Pairing of 14 active spin-½ fermions in an evenly spaced ladder of 6-fold levels: quasi-spin bounds

The model keeps four levels at ε = 0, 1, 2, 3 (in model units), with room for Ω = 3, 3, 3, 3 time-reversed pairs. All 14 spin-½ fermions are paired (seniority 0). With p_j pairs in level j, and S₊ = Σ S_j₊ creating a pair in any state,
H = 2 p₂ + 4 p₃ + 6 p₄ − G S₊S₋, G = 0.15.
Bound the lowest energy E in this sector.

Bounds are rounded outwards (lower ones down, upper ones up), and the terms that go into them to the safe side. Gaps come from the printed numbers, unless stated otherwise.

The levels are quasi-spins 3/2, 3/2, 3/2, 3/2, with S_j₊S_j₋ = p_j(Ω_j − p_j + 1). The Fermi sea p = (3, 3, 1, 0) gives E ≤ 10 − 0.15·(3·1 + 3·1 + 1·3) = 8.65. The total quasi-spin is ≤ 6, so its Casimir gives S₊S₋ ≤ 7·6 = 42 and E ≥ 10 − 0.15·42 = 3.7. The state φ that attains 42 fills each level to 7/12, and has energy (7/12)·36 − 6.3 ≤ 14.700.

Schur complement. The state φ draws 7 of 12 places without replacement, so its energy variance is (7·5/11)·[168/12 − (36/12)²] ≤ 15.9091. Orthogonal to φ the quasi-spin is ≤ 5, so S₊S₋ ≤ 6·5 and H ≥ 10 − 0.15·30 = 5.5. The lower root of (14.7 − E)(5.5 − E) = 15.9091 gives E ≥ 4.011.

Pair vibrations (RPA). Close the lowest two levels, with six pairs and energy 6. Let b = S_j₋/√Ω_j above and S_j₊/√Ω_j below. Then b†b is at most the number of excitations and [b, b†] ≤ 1, so Bogoliubov's sum of squares for true bosons, if stable, still bounds H from below. Give the bosons the coupling 0.12, and bound the other 0.03 of G by the Casimir. The modes solve
3/z + 3/(z − 2) + 3/(4 − z) + 3/(6 − z) = 1/0.12.
At z = 3.2256 the left side is at most 0.9301 + 2.4478 + 3.8740 + 1.0814 < 1/0.12, so this chemical potential is stable, and the roots below that are ≤ 0.3413 and 2.7744. Their shifts from the closed levels give the zero-point energy, and the extra pair counts at the chemical potential, so E ≥ 6 + 3.2256 − (0.3413 − 0) − (2.7744 − 2) − 0.03·42 ≥ 6.849.

Two-level pieces. Write H as a sum of three pieces, each with one step of the spectrum and a share of G, so that E is at least the sum of their minima. With q pairs above level k, a piece is tridiagonal in q, for two quasi-spins that Perron–Frobenius makes maximal.
k | piece | quasi-spins | q | lowest ≥
1 | 2 q − 0.0015 S₊S₋ | 3/2, 9/2 | 4 to 7 | 7.9594
2 | 2 q − 0.1035 S₊S₋ | 3, 3 | 1 to 6 | 0.2447
3 | 2 q − 0.045 S₊S₋ | 9/2, 3/2 | 0 to 3 | −1.0179
Piece 1 has diagonal (7.9595, 9.9565, 11.9595, 13.9685) and off-diagonal −0.0015·(√75, √96, √63). Shifted by −7.9594, its pivots are 0.000100, 0.310, 4.00, 6.0 > 0.
Piece 2 has diagonal (0.758, 1.93, 3.516, 5.516, 7.93, 10.758) and off-diagonal −0.1035·(√60, √120, 12, √120, √60). Shifted by −0.2447, its pivots are 0.513, 0.433, 0.303, 0.189, 0.867, 9.8 > 0.
Piece 3 has diagonal (−0.945, 0.785, 2.695, 4.785) and off-diagonal −0.045·(√63, √96, √75). Shifted by 1.0179, its pivots are 0.0729, 0.0529, 0.0380, 1.8 > 0.
Summing all three, E ≥ 7.186.

Barta. No off-diagonal element of H is positive, so E is at least the least local energy Hψ/ψ of any ψ > 0. With the amplitude Π x_j^p_j on each placement of the 7 pairs, Hψ/ψ = Σ 2ε_j p_j − G[7 + (Σ p_j/x_j)(Σ (Ω_j − p_j) x_j)]. For x = 1, 0.789, 0.279, 0.142, the five lowest of the 40 fillings p and the highest are
(1, 0, 3, 3): 30 − 0.15·(7 + 32.8795·4.367) ≥ 7.412
(3, 3, 1, 0): 10 − 0.15·(7 + 10.3866·0.984) ≥ 7.416
(3, 2, 2, 0): 12 − 0.15·(7 + 12.7034·1.494) ≥ 8.103
(0, 1, 3, 3): 32 − 0.15·(7 + 33.1469·4.578) ≥ 8.188
(2, 0, 2, 3): 26 − 0.15·(7 + 30.2953·3.646) ≥ 8.381
(0, 3, 3, 1): 24 − 0.15·(7 + 21.5973·3.284) ≥ 12.311
So E ≥ 7.412.

The projected BCS state (S₁₊ + 0.55 S₂₊ + 0.13 S₃₊ + 0.043 S₄₊)⁷|0⟩/7! has a squared norm of about 0.00199, the t⁷ coefficient of (1 + t)³ (1 + 0.3025 t)³ (1 + 0.0169 t)³ (1 + 0.001849 t)³. It has ⟨p⟩ ≈ 2.95, 2.83, 1.09, 0.137 and, from unrounded values, Σ 2ε_j⟨p_j⟩ ≤ 10.83127 and ⟨S₊S₋⟩ ≥ 18.30988, so E ≤ 10.83127 − 0.15·18.30988 ≤ 8.0848. Barta's least and greatest local energies Hψ/ψ for a converged ψ > 0 (40 components, 10 ms) give 8.0606 ≤ E ≤ 8.0607, with ⟨p⟩ ≈ 2.95, 2.83, 1.10, 0.126. That upper bound is a gain of 0.5893 on the sea, of which this projected state misses 4.1%.

The column G = 0.15 gives the gap from each lower bound above to 8.0607, as a share of that gain. The other two use their own gains, and retuned, unrounded bounds.
method | G = 0.0375 | G = 0.15 | G = 0.6 | time
Casimir | 4509% | 740% | 81% | <1 ms
Schur | 7818% | 687% | 38% | <1 ms
bosons | 34% | 206% | 52% | 70 ms
two-level pieces | 504% | 148% | 8.9% | 30 ms
Barta | 318% | 110% | 7.6% | 30 ms